Smearing bounds for an electron gas

Point charges Z fill space on a rigid background of charge density −3/(4πr_s³), with Coulomb forces, in Hartree units. We bound the ground-state energy per particle, ε, at r_s = 0.5, 3, 30 and 150.

Species | Fixed share | Z | Mass | Statistics
A | 1 | 1 | 1 | Fermi, twelve flavours

Bounds are rounded outwards (lower ones down, upper ones up) unless marked "about". Gaps come from the printed numbers.

Following Lieb and Narnhofer, smear each charge over a radius R, with a share Q(y) of it within yR. By Newton's theorem that lowers the repulsion, and with the self-energies Z²α/R added the electrostatic energy is positive. Here α = (1 + ∫₀¹Q²/y² dy)/2. The background costs ZβR²/(2r_s³) more, with β = ∫₀¹y² dQ. The best R = r_s∛(Zα/β) bounds the potential energy by −cZ^(5/3)/r_s, where c = (3/2)∛(α²β).

(a) The density ∝ (1 + 2y²)(1 − y⁴) has Q = (105/116)y³ + (63/58)y⁵ − (45/116)y⁷ − (35/58)y⁹, so Q²/y² = (11025/13456)y⁴ + (6615/3364)y⁶ + (3213/6728)y⁸ − (3255/1682)y¹⁰ − (15615/13456)y¹² + (1575/3364)y¹⁴ + (1225/3364)y¹⁶. Then 2α = 1 + 2205/13456 + 945/3364 + 357/6728 − 3255/18502 − 15615/174928 + 105/3364 + 1225/57188 = 2627730/2044471, and β = 63/116 + 45/58 − 35/116 − 315/638 = 167/319. So ∛(α/β) = 1.071 and c ≤ 0.9003.

(b) The density ∝ y(1 + y)(1 − y²) has Q = (105/59)y⁴ + (84/59)y⁵ − (70/59)y⁶ − (60/59)y⁷, so Q²/y² = (11025/3481)y⁶ + (17640/3481)y⁷ − (7644/3481)y⁸ − (24360/3481)y⁹ − (5180/3481)y¹⁰ + (8400/3481)y¹¹ + (3600/3481)y¹². Then 2α = 1 + 1575/3481 + 2205/3481 − 2548/10443 − 2436/3481 − 5180/38291 + 700/3481 + 3600/45253 = 1922641/1493349, and β = 70/59 + 60/59 − 105/118 − 140/177 = 185/354. So ∛(α/β) = 1.072 and c ≤ 0.9008.

(c) The density ∝ (1 + 3y²)(1 − y)/y² has Q = (4/3)y − (2/3)y² + (4/3)y³ − y⁴, so Q²/y² = 16/9 − (16/9)y + 4y² − (40/9)y³ + (28/9)y⁴ − (8/3)y⁵ + y⁶. Then 2α = 1 + 16/9 − 8/9 + 4/3 − 10/9 + 28/45 − 4/9 + 1/7 = 766/315, and β = 4/9 − 1/3 + 4/5 − 2/3 = 11/45. So ∛(α/β) = 1.707 and c ≤ 1.0685.

The uniform ball has α = β = 3/5 and c = 9/10, the best of these. Ideal Fermi seas bound the kinetic energy by about 0.33464/r_s². From above, fermions take the best of a Fermi sea, a polarized one and a polarized determinant of Gaussians on a bcc lattice.

r_s | 0.5 | 3 | 30 | 150
ε ≥, (a) | −0.463 | −0.2630 | −0.02964 | −0.005988
ε ≥, (b) | −0.464 | −0.2631 | −0.02966 | −0.005991
ε ≥, (c) | −0.799 | −0.3190 | −0.03525 | −0.007109
ε ≥, uniform balls | −0.462 | −0.2629 | −0.02963 | −0.005986
ε ≤ | 0.835 (sea) | −0.0468 (sea) | −0.02074 (crystal) | −0.005154 (crystal)
best gap/(0.9/r_s) | 72% | 72% | 30% | 14%